Boundary terms in a cluster bound for the t–J model on the pyrochlore lattice at n = 1/2

Spin-½ electrons move on an infinite three-dimensional lattice with sites A, B, C and D in each cell, and the operators c are projected so that no site is doubly occupied. Each cell's bonds, with the far end's cell offset in brackets, are A–B, A–C, A–D, B–C, B–D, C–D, B–A(1,0,0), C–A(0,1,0), D–A(0,0,1), B–D(1,0,−1), B–C(1,−1,0), C–D(0,1,−1). Each site has six bonds.

  H = Σ_bonds [−t T_ij + J(S_i·S_j − (1/4) n_i n_j)],

with T_ij = Σ_σ (c†_iσ c_jσ + h.c.), n_i = n_i↑ + n_i↓ and S_i the spin at i. Here t = −1 and J = 1. There are n = 1/2 electrons per site, or 2 per cell, and e is the ground-state energy per site.

Take the cluster A011 B011 C011 D011 C101 D110 A111, with sites numbered 1 to 7 in that order. Sites are named by position, so B100 is site B of cell (1,0,0). Which equalities between the means of equivalent operators raise its lower bound on e most, starting from equal weights?

Bounds are rounded outwards (lower ones down, upper ones up). Gaps and percentages come from the printed numbers.

Averaging a ground state over the lattice's symmetries keeps its energy and gives equivalent terms equal means. All sites are equivalent. So if a cluster operator h has the same total coefficient, for each type of term, as one cell of H − μ Σ n_i, then 4e − 2μ = ⟨h⟩, which is at least the lowest level λ of h over all sectors of particle number and Sᶻ. Each bound has its own best μ, and a cluster's means refer to a mixture of the lowest states of h with the right density. The cluster has the bonds 12 13 14 23 24 25 26 27 34 56 57 67. Equal weights give
  h = (T_12 + T_13 + T_14 + T_23 + T_24 + T_25 + T_26 + T_27 + T_34 + T_56 + T_57 + T_67) + (S_1·S_2 + S_1·S_3 + S_1·S_4 + S_2·S_3 + S_2·S_4 + S_2·S_5 + S_2·S_6 + S_2·S_7 + S_3·S_4 + S_5·S_6 + S_5·S_7 + S_6·S_7) − 0.25(n_1 n_2 + n_1 n_3 + n_1 n_4 + n_2 n_3 + n_2 n_4 + n_2 n_5 + n_2 n_6 + n_2 n_7 + n_3 n_4 + n_5 n_6 + n_5 n_7 + n_6 n_7) − μ[(4/7)(n_1 + n_2 + n_3 + n_4 + n_5 + n_6 + n_7)],
and e ≥ −1.3365 at μ ≈ −2.26. The largest sector has 210 states. Some of the means that should agree are (uncertified)
  T_12 −0.282, T_13 −0.316;
  n_1 n_2 0.256, n_1 n_3 0.155;
  n_1 0.480, n_2 0.618.

Upper bounds come from trial states. Uncorrelated sites, filled at random, have energy −0.1875. A Fermi sea with one fixed spin direction on each site (a net spin of 0.25 per site) gives e ≤ −0.9991. Separate rods holding 17/24 of the bonds, in matrix-product states of bond dimension 120, give e ≤ −0.9742. A gap is the distance from a lower bound to −0.9991, relative to the energy −0.1875 + 0.9991 = 0.8116 gained over the uncorrelated sites.

If operators F and G are equivalent in the lattice, a multiple of F − G may be added to h, and the best one forces ⟨F⟩ = ⟨G⟩. Below, operators are averaged over the permutations generated by (6 7), (5 6), (3 4), (1 3) and (1 5)(3 6)(4 7). We write S_ij = ½ c†_i σ c_j + h.c. (σ being the Pauli matrices). For the five types of operator whose means disagree most, among simple ones on up to three orbitals, imposing just the most violated relation gives
  n_2 − n_1, with mean 0.138: e ≥ −1.3265;
  n_1 n_2 − n_1 n_3, with mean 0.101: e ≥ −1.3291;
  n_1 T_34 − n_2 T_13, with mean 0.082: e ≥ −1.3349;
  n_1 S_2·S_3 − n_2 S_1·S_3, with mean 0.0366: e ≥ −1.3217;
  T_12 − T_13, with mean 0.034: e ≥ −1.3360.
Each step below makes such trials and keeps the best, reoptimizing all coefficients. An arrow is a translation, and ~ another symmetry.
step | F | G | their sites | ⟨F⟩, ⟨G⟩ before | both after | lower bound | its rise as a share of the starting gap
1 | n_1 S_2·S_3 | n_2 S_1·S_3 | A011 B011 C011 ~ B011 A011 C011 | −0.0004, −0.037 | −0.013 | −1.3217 | 4.4%
2 | n_1 T_23 | n_2 T_13 | A011 B011 C011 ~ B011 A011 C011 | −0.146, −0.248 | −0.179 | −1.2927 | 8.6%
3 | n_1 n_2 | n_1 n_3 | A011 B011 ~ A011 C011 | 0.222, 0.177 | 0.224 | −1.2889 | 1.1%
4 | S_1·S_34 | S_2·S_13 | A011 C011 D011 ~ B011 A011 C011 | 0.078, 0.051 | 0.058 | −1.2834 | 1.6%
5 | S_1·S_23 | S_1·S_34 | A011 B011 C011 ~ A011 C011 D011 | 0.062, 0.058 | 0.061 | −1.2824 | 0.3%
6 | n_1 n_3 n_4 | n_1 n_2 n_3 | A011 C011 D011 ~ A011 B011 C011 | 0.061, 0.057 | 0.062 | −1.2820 | 0.1%
7 | n_2 | n_1 | B011 ~ A011 | 0.517, 0.497 | 0.500 | −1.2818 | 0.1%
8 | T_12 | T_13 | A011 B011 ~ A011 C011 | −0.287, −0.308 | −0.294 | −1.2772 | 1.4%

At step 2 the largest mismatch, 0.173 between n_2 and n_1, would have gained 0.0169, against 0.0290 for the one kept. Steps 1, 2, 4, 5 and 6 bring in operators that h did not contain. Rounded to three decimals, the final certificate, at μ = −2.08, adds to h
  3.061(n_1 S_2·S_3 − n_2 S_1·S_3) + 0.971(n_1 T_23 − n_2 T_13) − 0.224(n_1 n_2 − n_1 n_3) + 2.648(S_1·S_34 − S_2·S_13) − 0.615(S_1·S_23 − S_1·S_34) + 0.453(n_1 n_3 n_4 − n_1 n_2 n_3) + 1.36(n_2 − n_1) + 1.529(T_12 − T_13).
With 0, 1, 2, … electrons the lowest levels are about 0.00, −0.57, −0.948, −0.949, −0.949, −0.949, 0.18, 3.03. The proved minimum gives e ≥ [−0.9490 − 2.08 × 2]/4 ≥ −1.2773. A separate certificate, not shown, has less rounded coefficients, and its own minimum over all particle numbers gives −1.2772.

Optimizing the weights of H's terms imposes 4 relations and gives −1.2815. Whole families add to that:
family | more relations | lower bound | share of that gap closed
+ n_k S_i·S_j | 2 | −1.2792 | 0.8%
+ n_k T_ij | 2 | −1.2795 | 0.7%
+ S_k·S_ij | 2 | −1.2803 | 0.4%
+ the families on up to three orbitals together | 7 | −1.2765 | 1.8%
The single families' largest mismatches at the optimized weights are n_1 S_2·S_3 −0.008 against n_2 S_1·S_3 −0.014; n_1 T_34 −0.168 against n_1 T_23 −0.180; S_1·S_34 0.062 against S_2·S_13 0.056.
The family n_k n_i n_j, with one relation, gains next to nothing alone and has no row. The last row took 0.3 s from a warm start, and the eight chosen relations reach 99% of its gain over their starting point.

The gap 0.2774 of the best bound splits among the terms of H by the difference of their uncertified means:
term | coefficient per site | mean in the bound | in the best trial state | part of the gap
T_ij | 3 | −0.2928 | −0.3331 | −0.121
S_i·S_j | 3 | −0.0791 | 0.0556 | 0.404
n_i n_j | −0.75 | 0.2144 | 0.2223 | −0.006

Result: −1.2765 ≤ e ≤ −0.9991, a gap of 34%. The lower bound comes from adding the families on up to three orbitals together, by a separate certificate that is not shown.